Two-electron density-matrix bounds for dicyanoacetylene (C₄N₂), (8e, 8o)

The model geometry is linear, with these bond lengths in Å: C1–N1, C4–N2 1.15; C1–C2, C3–C4 1.36; C2–C3 1.22. H is the Coulomb Hamiltonian of 8 electrons in the 8 natural orbitals of a ¹Ag CASSCF/cc-pVDZ solution, with 15 inner orbitals (7 ag, 6 b₁u, 1 b₂u, 1 b₃u) kept full. This finite model is defined by its integrals in double precision, and its lower bounds say nothing about the continuum.

Orbitals (D2h labels; main atomic weights):
1 (b₂g), 2 (b₃g): π(C–N); C1/C4 2p 50%, N 2p 47%
3 (b₂u), 4 (b₃u): π(C–N); N 2p 56%, C1/C4 2p 42%
5 (b₂g), 6 (b₃g): π*(C–N); N 2p 52%, C1/C4 2p 42%
7 (b₂u), 8 (b₃u): π*(C–N); C1/C4 2p 52%, N 2p 43%

The determinant Φ with occupations |22220000⟩ lies at −260.2842 hartree. E is H's lowest singlet eigenvalue, in millihartree (mEh) from there, and −E will be called the correlation energy. How closely does each positivity condition bound E, and what does it forbid?

Energy bounds are rounded outwards (lower ones down, upper ones up). The gaps and percentages that follow come from the printed numbers, and are rounded down where marked ≥.

⟨H⟩ is linear in the one- and two-electron density matrices (the moments), so its minimum under conditions that every state obeys is a lower bound, here certified in interval arithmetic. The minimizing moments are called the optimum. With annihilators a, occupations n = a†a and their total N, ⟨B†B⟩ ≥ 0 for any linear combination B of monomials aa (D), a†a† (Q) or a†a (G). For aaa (T1) or a†aa (T2), the three-electron terms cancel in ⟨B†B + BB†⟩ ≥ 0. The moments are spin-invariant, and obey the sum rules ⟨X(N − 8)⟩ = ⟨XS_z⟩ = 0 for X = 1 or a†a. So the 8 electrons form 10 singlet and 18 triplet pairs, as do the 8 holes. The 316 distinct moments fill blocks of these sizes.
operators | Ag | B₁g | B₂g | B₃g | Au | B₁u | B₂u | B₃u
D, Q, spin 0 | 12 | 8 | 0 | 0 | 8 | 8 | 0 | 0
D, Q, spin 1 | 4 | 8 | 0 | 0 | 8 | 8 | 0 | 0
G, spin 0 | 16 | 16 | 0 | 0 | 16 | 16 | 0 | 0
G, spin 1 | 16 | 16 | 0 | 0 | 16 | 16 | 0 | 0
T1, spin 1/2 | 0 | 0 | 42 | 42 | 0 | 0 | 42 | 42
T1, spin 3/2 | 0 | 0 | 14 | 14 | 0 | 0 | 14 | 14
T2, spin 1/2 | 0 | 0 | 128 | 128 | 0 | 0 | 128 | 128
T2, spin 3/2 | 0 | 0 | 56 | 56 | 0 | 0 | 56 | 56

H couples Φ by V = 157 mEh to a function with occupations |21120110⟩ that lies Δ = 1537 above it, so those two alone reach about Δ/2 − √(V² + Δ²/4) = −16. Full CI (468 ¹Ag functions) gives a state Ψ with the leading weights |22220000⟩ 0.879, |21120110⟩ 0.017, |12211001⟩ 0.017, |22111100⟩ 0.0078, |11221100⟩ 0.0061, |22202000⟩ 0.0060 and occupations 1.939, 1.939, 1.932, 1.932, 0.071, 0.071, 0.057, 0.057. Ψ proves E ≤ −164.815 and is numerically exact, so a lower bound's gap to that is its own slack. Among cheaper upper bounds, CISD (45 functions) gives −150.1, CISDT (149 functions) gives −150.2 and CISDTQ (319 functions) gives −164.14.

In the ladder, Pauli caps each spin orbital at one electron. An eigenvalue is the least value of a condition's mean square over B with coefficients of norm 1, and the last column has those below −10⁻⁵ of the next two conditions, at each optimum.
conditions | E ≥ | gap | gap over −E | seconds | eigenvalues
D | −5072 | 4907.185 | 2977% | 0.1 | Q −1.0, G −6.0
D+Pauli | −5072 | 4907.185 | 2977% | 0.1 | Q −1.0, G −6.0
DQ | −3083 | 2918.185 | 1771% | 0.1 | G −3.0, T1 −0.50
DG | −174.29 | 9.475 | 5.7% | 0.2 | Q −0.022, T1 −0.019
DQG | −171.93 | 7.115 | 4.3% | 0.3 | T1 −0.012, T2 −0.017
DQG+T1 | −169.46 | 4.645 | 2.8% | 0.6 | T2 −0.0030
DQG+T2 | −166.468 | 1.653 | 1.0% | 2.5 | –
DQG+T1+T2 | −166.468 | 1.653 | 1.0% | 3.7 | –

The D+Pauli optimum violates Q, for example on orbital 3 [π(C–N)]. For B = a†₃↑a†₃↓, B†B = (1−n₃↑)(1−n₃↓) = 1 − n₃↑ − n₃↓ + n₃↑n₃↓ has the mean 0.012 in Ψ, but −0.816 in that optimum. In all, Q closes 41% of the D+Pauli gap. Imposing this inequality alone gains next to nothing.

The DQ optimum violates G, for example on orbitals 1, 2 [π(C–N)] and 5, 6 [π*(C–N)]. Take B₁ = a†₅↑a₆↓ and B₂ = a†₁↑a₂↓.
rounded mean of | Ψ | DQ
B₁†B₁ = (1−n₅↑)n₆↓ = n₆↓ − n₅↑n₆↓ | 0.029 | −0.243
B₂†B₂ = (1−n₁↑)n₂↓ = n₂↓ − n₁↑n₂↓ | 0.025 | −0.243
B₁†B₂ = a†₆↓a₅↑a†₁↑a₂↓ = a†₁↑a†₆↓a₅↑a₂↓ | 0.009 | −1.243
The last column's −0.243 for B₁ is already impossible, and the cross term makes it worse. For B = B₁ + B₂, ⟨B†B⟩ = −0.243 − 0.243 − 2×1.243 = −2.972, against 0.072 in Ψ. In all, G closes 99.8% of the DQ gap. Imposing this 2×2 block alone gains next to nothing. All of G on these 4 orbitals gains next to nothing.

The DG optimum violates Q, for example on orbitals 3, 4 [π(C–N)] and 5, 6 [π*(C–N)]. Take B₁ = a†₆↑a†₆↓, B₂ = a†₅↑a†₅↓, B₃ = a†₃↑a†₃↓ and B₄ = a†₄↑a†₄↓.
rounded mean of | Ψ | DG
B₁†B₁ = (1−n₆↑)(1−n₆↓) = 1 − n₆↑ − n₆↓ + n₆↑n₆↓ | 0.942 | 0.945
B₂†B₂ = (1−n₅↑)(1−n₅↓) = 1 − n₅↑ − n₅↓ + n₅↑n₅↓ | 0.942 | 0.945
B₃†B₃ = (1−n₃↑)(1−n₃↓) = 1 − n₃↑ − n₃↓ + n₃↑n₃↓ | 0.012 | 0.014
B₄†B₄ = (1−n₄↑)(1−n₄↓) = 1 − n₄↑ − n₄↓ + n₄↑n₄↓ | 0.012 | 0.014
B₁†B₂ = a₆↓a₆↑a†₅↑a†₅↓ = a†₅↑a†₅↓a₆↓a₆↑ | 0.003 | 0.004
B₁†B₃ = a₆↓a₆↑a†₃↑a†₃↓ = a†₃↑a†₃↓a₆↓a₆↑ | −0.080 | −0.101
B₁†B₄ = a₆↓a₆↑a†₄↑a†₄↓ = a†₄↑a†₄↓a₆↓a₆↑ | −0.011 | −0.016
B₂†B₃ = a₅↓a₅↑a†₃↑a†₃↓ = a†₃↑a†₃↓a₅↓a₅↑ | −0.011 | −0.016
B₂†B₄ = a₅↓a₅↑a†₄↑a†₄↓ = a†₄↑a†₄↓a₅↓a₅↑ | −0.080 | −0.101
B₃†B₄ = a₃↓a₃↑a†₄↑a†₄↓ = a†₄↑a†₄↓a₃↓a₃↑ | 0.003 | −0.007
For B = B₁ + B₂ + 6B₃ + 6B₄, the last column gives ⟨B†B⟩ = 0.945 + 0.945 + 36×0.014 + 36×0.014 + 2×0.004 − 12×0.101 − 12×0.016 − 12×0.016 − 12×0.101 − 72×0.007 = −0.406, against 0.786 in Ψ. In all, Q closes 25% of the DG gap. Imposing this 4×4 block alone gains next to nothing. All of Q on these 4 orbitals gains next to nothing.

The DQG optimum violates T1, for example on orbitals 2, 3, 4 [π(C–N)] and 5, 6, 7 [π*(C–N)]. Take B₁ = a₇↑a₆↑a₄↓, B₂ = a₆↑a₅↓a₂↑ and B₃ = a₇↑a₅↓a₃↑ (braces are anticommutators).
rounded mean of | Ψ | DQG
{B₁†, B₁} = n₄↓n₆↑n₇↑ + (1−n₄↓)(1−n₆↑)(1−n₇↑) = 1 − n₄↓ − n₆↑ − n₇↑ + n₄↓n₆↑ + n₄↓n₇↑ + n₆↑n₇↑ | 0.0234 | 0.0229
{B₂†, B₂} = n₂↑n₅↓n₆↑ + (1−n₂↑)(1−n₅↓)(1−n₆↑) | 0.0150 | 0.0206
{B₃†, B₃} = n₃↑n₅↓n₇↑ + (1−n₃↑)(1−n₅↓)(1−n₇↑) | 0.0175 | 0.0092
{B₁†, B₂} = −[n₆↑ + (1−n₆↑)]a†₄↓a†₇↑a₅↓a₂↑ = −a†₄↓a†₇↑a₅↓a₂↑ | 0.0072 | 0.0055
{B₁†, B₃} = [n₇↑ + (1−n₇↑)]a†₄↓a†₆↑a₅↓a₃↑ = a†₄↓a†₆↑a₅↓a₃↑ | 0.0085 | 0.0153
{B₂†, B₃} = [n₅↓ + (1−n₅↓)]a†₂↑a†₆↑a₇↑a₃↑ = a†₂↑a†₆↑a₇↑a₃↑ | 0.0146 | 0.0128
For B = B₁ + B₂ − 2B₃, the last column gives ⟨B†B + BB†⟩ = 0.0229 + 0.0206 + 4×0.0092 + 2×0.0055 − 4×0.0153 − 4×0.0128 = −0.0211, against 0.0304 in Ψ. In all, T1 closes 35% of the DQG gap. Imposing this 3×3 block alone gives E ≥ −171.89, or 1.6% of the gain from T1. All of T1 on these 6 orbitals gives E ≥ −171.69, or 9.7% of that gain.

The DQG optimum violates T2, for example on orbitals 2, 3, 4 [π(C–N)] and 5, 6, 7 [π*(C–N)]. Take B₁ = a†₄↓a₃↑a₂↑, B₂ = a†₅↓a₇↑a₃↑ and B₃ = a†₅↓a₆↑a₂↑.
rounded mean of | Ψ | DQG
{B₁†, B₁} = n₂↑n₃↑(1−n₄↓) + (1−n₂↑)(1−n₃↑)n₄↓ = n₄↓ + n₂↑n₃↑ − n₂↑n₄↓ − n₃↑n₄↓ | 0.0229 | 0.0241
{B₂†, B₂} = n₃↑(1−n₅↓)n₇↑ + (1−n₃↑)n₅↓(1−n₇↑) | 0.0144 | 0.0208
{B₃†, B₃} = n₂↑(1−n₅↓)n₆↑ + (1−n₂↑)n₅↓(1−n₆↑) | 0.0170 | 0.0094
{B₁†, B₂} = −[n₃↑ + (1−n₃↑)]a†₂↑a†₅↓a₇↑a₄↓ = −a†₂↑a†₅↓a₇↑a₄↓ | 0.0072 | 0.0055
{B₁†, B₃} = [n₂↑ + (1−n₂↑)]a†₃↑a†₅↓a₆↑a₄↓ = a†₃↑a†₅↓a₆↑a₄↓ | 0.0085 | 0.0153
{B₂†, B₃} = [(1−n₅↓) + n₅↓]a†₃↑a†₇↑a₆↑a₂↑ = a†₃↑a†₇↑a₆↑a₂↑ | 0.0146 | 0.0128
For B = B₁ + B₂ − 2B₃, the last column gives ⟨B†B + BB†⟩ = 0.0241 + 0.0208 + 4×0.0094 + 2×0.0055 − 4×0.0153 − 4×0.0128 = −0.0189, against 0.0273 in Ψ. In all, T2 closes 77% of the DQG gap. Imposing this 3×3 block alone gives E ≥ −171.91, or 0.4% of the gain from T2. All of T2 on these 6 orbitals gives E ≥ −171.48, or 8.2% of that gain.

T2 closes 64% of the DQG+T1 gap. Its eigenvalue −0.0030 at that optimum belongs to B = 0.31 a†₅↑a₈↑a₄↑ + 0.30 n₈↑a₁↑ + 0.29 n₅↑a₁↑ + 0.22 a†₈↑a₅↑a₄↑ + 0.21 n₈↓a₁↑ + …

The optima's moments, here and above, are uncertified. In this selection, n with no arrow counts both spins, and S is an orbital's spin.
rounded mean of | Ψ | DQG+T1+T2 | DQG+T1 | DQG | DQ
n₁, n₂ | 1.939 | 1.937 | 1.936 | 1.935 | 1.000
n₃, n₄ | 1.932 | 1.931 | 1.927 | 1.924 | 1.000
n₅, n₆ | 0.071 | 0.073 | 0.076 | 0.079 | 1.000
n₇, n₈ | 0.057 | 0.059 | 0.060 | 0.062 | 1.000
a†₆↑a†₆↓a₃↓a₃↑ | −0.080 | −0.081 | −0.084 | −0.103 | 0.000
a†₅↑a†₅↓a₁↓a₁↑ | −0.071 | −0.071 | −0.072 | −0.064 | 0.000
a†₇↑a†₇↓a₃↓a₃↑ | −0.063 | −0.064 | −0.064 | −0.060 | 0.000
S₁·S₄ | −0.014 | −0.014 | −0.013 | −0.008 | 0.000
S₁·S₅ | −0.009 | −0.009 | −0.011 | −0.009 | 0.000

So −166.468 ≤ E ≤ −164.815. CISD provably holds at least 150.1/171.93 ≥ 87.3% of the correlation energy by DQG, and 150.1/166.468 ≥ 90.1% by DQG+T1+T2.